Classical Heisenberg spins on the two-sublattice honeycomb lattice, with J₁, J₂′ and J₃

The infinite two-sublattice honeycomb lattice consists of the integer points (x, y) with x − y ≡ 1 (type A) or 2 (type B) mod 3, with metric R² = x² + xy + y². Each site has a classical unit vector S in three dimensions, and H = Σ J Sᵢ·Sⱼ, counting each pair once, with couplings labelled by symmetry class.

class | R² | example | pairs per site
1 | 1 | (1,0) to (0,1), A–B | 3/2
2′ | 3 | (2,0) to (0,1), B–B | 3/2
3 | 4 | (1,0) to (−1,0), A–B | 3/2

Bound the ground-state energy per site, E₀, for (J₁, J₂′, J₃) = (−6, 4, 5), (20, 21, 2), (1, 1, −1) and (−8, 1, −1).

Decimal bounds are rounded outwards (lower ones down, upper ones up). Gaps come from the printed bounds.

The Luttinger–Tisza method relaxes |S| = 1 on every site to ⟨|S|²⟩ = 1 on average. The energy is then a quadratic form in Fourier modes, so E₀ ≥ min λ(k), where λ is the lowest eigenvalue of Λ = ½ Σ J e^(ik·r), summed over the separations r from one sublattice to another. Here k·r = ux + vy, and the sublattices are those of (1,0) and (0,1). The nonzero upper entries are
Λ₁₂ = (1/2)J₁(e^(iu) + e^(−iv) + e^(i(−u+v))) + (1/2)J₃(e^(i(2u−2v)) + e^(2iv) + e^(−2iu))
Λ₂₂ = J₂′(cos(2u−v) + cos(u+v) + cos(u−2v))

Symmetric points of the zone, with some exact eigenvalues, are:
k₁ = (0°, 0°)
k₂ = (120°, 0°): −3J₂′/2, 0
k₃ = (120°, 60°)

For (−6, 4, 5), in terms of each class's mean C = ⟨Sᵢ·Sⱼ⟩, the energy per site is E = −9C₁ + 6C₂′ + (15/2)C₃ ≥ −45/2. A squared sum of the spins a, b, c, … of a cluster is never negative, and averaging it over the cluster's symmetry images constrains these means. Brackets give the classes of its pairs. Elaborate squares can do better than simple ones, but are listed only where they match the best bound from λ.
On the centred triangle a (1,−1), b (1,0), c (2,0), d (0,1) [ab, bc, bd in class 1; ac, ad, cd in 2′], ⟨|a − b + c + d|²⟩ = 4 − 6C₁ + 6C₂′, so L₁ = 2 − 3C₁ + 3C₂′ ≥ 0.
On the rectangle a (0,−1), b (−1,0), c (1,0), d (0,1) [ab, cd in 1; ac in a further class 2, with R² = 3; bd in 2′; ad, bc in 3], ⟨|a − b − c + d|²⟩ = 4 − 4C₁ − 2C₂′ + 4C₃ − 2C₂, so 2 − 2C₁ − C₂′ + 2C₃ − C₂ ≥ 0. On a (1,−1), b (−1,0), c (1,0), d (0,1), e (0,2) [ac, cd, de in 1; ce in 2; ab, ad, bd in 2′; bc in 3; ae, be in a further class 4, with R² = 7], ⟨|b + 2c + e − a − d|²⟩ = 8 − 10C₁ − 2C₂′ + 4C₃ + 4C₂, so 4 − 5C₁ − C₂′ + 2C₃ + 2C₂ ≥ 0. Adding these two with weights 2 and 1 cancels C₂ and leaves L₂ = 8 − 9C₁ − 3C₂′ + 6C₃ ≥ 0. So E + 25/2 = (9/4)L₁ + (1/4)L₂ + 6(1 + C₃) ≥ 0.
In floating point, λ = −0.1847, −6, −12.6888 at the symmetric points. The least found is −12.6888, at k₃. That is weaker than the bound so far. The eigenvector at (120°, 60°) would need |S|² = (0.81, 1.19) on the sublattices.
Lyons and Kaplan fix ⟨|S|²⟩ on each type of site, so a shift of Λ’s diagonal that sums to zero costs unit spins nothing. Adding −2 on A and 2 on B lifts the least λ to −25/2, at k₃.
Collinear spins at azimuth k·r + φ on the site at r (one φ for each sublattice), with k = (−60°, 60°), φ = (0°, 60°), all at polar angle 90° (as whenever none is given), have C = (1/3, −1/3, −1) and E = −25/2. So E₀ = −25/2. Relative to the size of the upper bound, the gaps were 80% (bonds) and 0 (squares).

For (20, 21, 2), E = 30C₁ + (63/2)C₂′ + 3C₃ ≥ −129/2.
On the sites of L₁, ⟨|a + b + c + d|²⟩ = 4 + 6C₁ + 6C₂′, so L₃ = 2 + 3C₁ + 3C₂′ ≥ 0.
On a (1,0), b (2,0), c (0,1), d (1,2) [ab, ac in 1; bc, bd, cd in 2′; ad in 3], ⟨|a + b + c + d|²⟩ = 4 + 4C₁ + 6C₂′ + 2C₃, so L₄ = 2 + 2C₁ + 3C₂′ + C₃ ≥ 0.
On the sites of L₄, L₅ = ⟨|2a + b + c + d|²⟩ = 7 + 8C₁ + 6C₂′ + 4C₃ ≥ 0. So E + 87/4 = 8L₃ + 2L₄ + (1/4)L₅ ≥ 0.
Here λ = −14.1207, −63/2, −23.1194 at the symmetric points. The least found is −63/2, at k₂. That is weaker than the bound so far. The eigenvector at (120°, 0°) would need |S|² = (0, 2) on the sublattices.
Adding −999/100 on A and 999/100 on B lifts the least λ to −21.5134, at k₁. A grid of N steps along each reciprocal period misses at most B(2π/N)²/8, where B sums bounds on Λ's second derivatives in those phases. With B = 308/3, the grid N = 8192 (refined only where needed, in interval arithmetic) has the least λ = −21.5134, and so proves E₀ ≥ −21.5135.
Coplanar spins with k = (−91.7°, 0°), φ = (0°, 180°) have C = (−0.31356, −0.35252, 0.33216) and E ≤ −19.5147. Noncoplanar spins with k = (−120°, 0°), φ = (0°, 0°) and polar angles (180°, 69.6°) have C = (−0.348572, −0.317746, −0.348572) and E ≤ −21.5118. So −21.5135 ≤ E₀ ≤ −21.5118. The gaps were 200% (bonds), 1.1% (squares) and 0.0079% (Lyons–Kaplan).

For (1, 1, −1), E = (3/2)C₁ + (3/2)C₂′ − (3/2)C₃ ≥ −9/2. Better, E + 5/2 = (1/2)L₃ + (3/2)(1 − C₃) ≥ 0.
Here λ = 0, −3/2, −2.5616 at the symmetric points. The least found is −2.5616, at k₃. That is weaker than the bound so far. The eigenvector at (120°, 60°) would need |S|² = (0.76, 1.24) on the sublattices.
Adding −1/2 on A and 1/2 on B lifts the least λ to −5/2, at k₃.
Collinear spins with k = (180°, 0°), φ = (0°, 0°) have C = (−1/3, −1/3, 1) and E = −5/2. So E₀ = −5/2. The gaps were 80% (bonds) and 0 (squares).

For (−8, 1, −1), E = −12C₁ + (3/2)C₂′ − (3/2)C₃ ≥ −15.
On (1,0), (2,0), (0,1) [ab, ac in 1; bc in 2′], ⟨|2a − b − c|²⟩ = 6 − 8C₁ + 2C₂′, so L₆ = 3 − 4C₁ + C₂′ ≥ 0. So E + 12 = (3/2)L₆ + 6(1 − C₁) + (3/2)(1 − C₃) ≥ 0.
Here λ = −12.0831, −3/2, −3.0495 at the symmetric points. The least found is −12.0831, at k₁. That is weaker than the bound so far. The eigenvector at (0°, 0°) would need |S|² = (1.11, 0.89) on the sublattices.
Adding 3/2 on A and −3/2 on B lifts the least λ to −12, at k₁.
Collinear spins with k = (0°, 0°), φ = (0°, 0°) have C = (1, 1, 1) and E = −12. So E₀ = −12. The gaps were 25% (bonds) and 0 (squares).